Pairing of 44 active neutrons in the orbits above ²⁰⁸Pb: quasi-spin bounds

Above a frozen core, the model keeps six levels (g9/2, i11/2, j15/2, d5/2, s1/2, g7/2) at ε = 0, 0.8, 1.4, 1.6, 2, 2.5 MeV, with room for Ω = 5, 6, 8, 3, 1, 4 time-reversed pairs. All 44 neutrons are paired (seniority 0). With p_j pairs in level j, and S₊ = Σ S_j₊ creating a pair in any state,
H = 1.6 p₂ + 2.8 p₃ + 3.2 p₄ + 4 p₅ + 5 p₆ − G S₊S₋, G = 0.25 MeV.
Bound the lowest energy E in this sector.

Bounds are rounded outwards (lower ones down, upper ones up), and the terms that go into them to the safe side. Gaps come from the printed numbers, unless stated otherwise.

The levels are quasi-spins 5/2, 3, 4, 3/2, 1/2, 2, with S_j₊S_j₋ = p_j(Ω_j − p_j + 1). The Fermi sea p = (5, 6, 8, 3, 0, 0) gives E ≤ 41.6 − 0.25·(5·1 + 6·1 + 8·1 + 3·1) = 36.1. The total quasi-spin is ≤ 27/2, so its Casimir gives S₊S₋ ≤ 22·6 = 132 and E ≥ 41.6 − 0.25·132 = 8.6. The state φ that attains 132 fills each level to 22/27, and has energy (22/27)·65.6 − 33 ≤ 20.46.

Hole pairs as bosons. The full levels have Σ 2ε_jΩ_j = 65.6, and S₊S₋ = S₋S₊ + 17. Since Ω_j − p_j ≥ S_j₋S_j₊/Ω_j, Cauchy–Schwarz shows that each of the 5 missing pairs takes away at most z, for any z > 5 with G Σ Ω_j/(z − 2ε_j) ≤ 1. At z = 9.543 that sum is 0.25·(5/9.543 + 6/7.943 + 8/6.743 + 3/6.343 + 1/5.543 + 4/4.543) < 1, so E ≥ 65.6 − 4.25 − 5·9.543 ≥ 13.63.

Cauchy–Schwarz. Here the hole ordering S₊S₋ = S₋S₊ + 17 does better. With weights w = 0.147, 0.215, 0.264, 0.142, 0.056, 0.176 of sum 1, S₋S₊ ≤ Σ S_j₋S_j₊/w_j, so H ≥ Σ f_j(p_j) − 4.25 with convex f_j:
f₁ = −(0.25/0.147)(p + 1)(5 − p), increments −5.10, −1.70, 1.70, 5.10, 8.50
f₂ = 1.6 p − (0.25/0.215)(p + 1)(6 − p), increments −3.05, −0.73, 1.60, 3.93, 6.25, 8.58
f₃ = 2.8 p − (0.25/0.264)(p + 1)(8 − p), increments −2.88, −0.99, 0.91, 2.80, 4.69, 6.59, 8.48, 10.38
f₄ = 3.2 p − (0.25/0.142)(p + 1)(3 − p), increments 1.44, 4.96, 8.48
f₅ = 4 p − (0.25/0.056)(p + 1)(1 − p), increments 8.46
f₆ = 5 p − (0.25/0.176)(p + 1)(4 − p), increments 2.16, 5.00, 7.84, 10.68
The 22 smallest increments end at 8.48 (next: 8.48) and give p = (4, 5, 6, 3, 1, 3), so E ≥ −8.504 + 1.023 + 3.542 + 9.6 + 4 + 9.318 − 4.25 ≥ 14.72.

Two-level pieces. Write H as a sum of five pieces, each with one step of the spectrum and a share of G, so that E is at least the sum of their minima. With q pairs above level k, a piece is tridiagonal in q, for two quasi-spins that Perron–Frobenius makes maximal.
k | piece | quasi-spins | q | lowest ≥
1 | 1.6 q − 0.045 S₊S₋ | 5/2, 11 | 17 to 22 | 21.961
2 | 1.2 q − 0.0675 S₊S₋ | 11/2, 8 | 11 to 16 | 6.022
3 | 0.4 q − 0.0275 S₊S₋ | 19/2, 4 | 3 to 8 | −1.238
4 | 0.8 q − 0.05 S₊S₋ | 11, 5/2 | 0 to 5 | −3.723
5 | 1 q − 0.06 S₊S₋ | 23/2, 2 | 0 to 4 | −5.095
Piece 1 has diagonal (22.385, 24.39, 26.575, 28.94, 31.485, 34.21) and off-diagonal −0.045·(√450, √608, √540, √336, √110). Shifted by −21.961, its pivots are 0.424, 0.280, 0.214, 1.87, 9.16, 12 > 0.
Piece 2 has diagonal (8.0025, 9, 10.2675, 11.805, 13.6125, 15.69) and off-diagonal −0.0675·(√660, √1040, √1134, √960, √560). Shifted by −6.022, its pivots are 1.98, 1.46, 0.999, 0.612, 0.441, 3.9 > 0.
Piece 5 has diagonal (−2.64, −3.02, −3.16, −3.06, −2.72) and off-diagonal −0.06·(√176, √378, √480, √380). Shifted by 5.095, its pivots are 2.46, 1.82, 1.19, 0.578, 0.0084 > 0.
Summing all five, E ≥ 17.92.

Barta. No off-diagonal element of H is positive, so E is at least the least local energy Hψ/ψ of any ψ > 0. With the amplitude Π x_j^p_j on each placement of the 22 pairs, Hψ/ψ = Σ 2ε_j p_j − G[22 + (Σ p_j/x_j)(Σ (Ω_j − p_j) x_j)]. For x = 1, 0.832, 0.706, 0.665, 0.573, 0.479, the five lowest of the 189 fillings p and the highest are
(5, 6, 8, 2, 1, 0): 42.4 − 0.25·(22 + 28.2958·2.581) ≥ 18.642
(5, 6, 8, 3, 0, 0): 41.6 − 0.25·(22 + 28.0543·2.489) ≥ 18.643
(5, 6, 6, 0, 1, 4): 50.4 − 0.25·(22 + 30.8061·3.407) ≥ 18.660
(0, 6, 8, 3, 1, 4): 65.6 − 0.25·(22 + 33.1502·5) ≥ 18.662
(5, 6, 5, 1, 1, 4): 50.8 − 0.25·(22 + 30.8934·3.448) ≥ 18.669
(2, 6, 8, 3, 1, 2): 55.6 − 0.25·(22 + 30.9749·3.958) ≥ 19.450
So E ≥ 18.642.

The projected BCS state (S₁₊ + 0.82 S₂₊ + 0.69 S₃₊ + 0.65 S₄₊ + 0.57 S₅₊ + 0.48 S₆₊)²²|0⟩/22! has a squared norm of about 0.0582, the t²² coefficient of (1 + t)⁵ (1 + 0.6724 t)⁶ (1 + 0.4761 t)⁸ (1 + 0.4225 t)³ (1 + 0.3249 t) (1 + 0.2304 t)⁴. It has ⟨p⟩ ≈ 4.52, 5.17, 6.51, 2.38, 0.745, 2.68 and, from unrounded values, Σ 2ε_j⟨p_j⟩ ≤ 50.49182 and ⟨S₊S₋⟩ ≥ 126.1936, so E ≤ 50.49182 − 0.25·126.1936 ≤ 18.9435. Barta's least and greatest local energies Hψ/ψ for a converged ψ > 0 (189 components, 30 ms) give 18.9425 ≤ E ≤ 18.9426, with ⟨p⟩ ≈ 4.52, 5.17, 6.51, 2.38, 0.745, 2.67. That upper bound is a gain of 17.1574 MeV on the sea, of which this projected state misses 0.0052%.

The column G = 0.25 gives the gap from each lower bound above to 18.9426, as a share of that gain. The other two use their own gains, and retuned, unrounded bounds.
method | G = 0.0625 | G = 0.25 | G = 1 | time
Casimir | 965% | 60% | 12% | <1 ms
bosons | 228% | 31% | 6.8% | 0.2 s
Cauchy–Schwarz | 82% | 25% | 18% | 90 ms
two-level pieces | 156% | 6.0% | 0.29% | 90 ms
Barta | 96% | 1.8% | 0.068% | 50 ms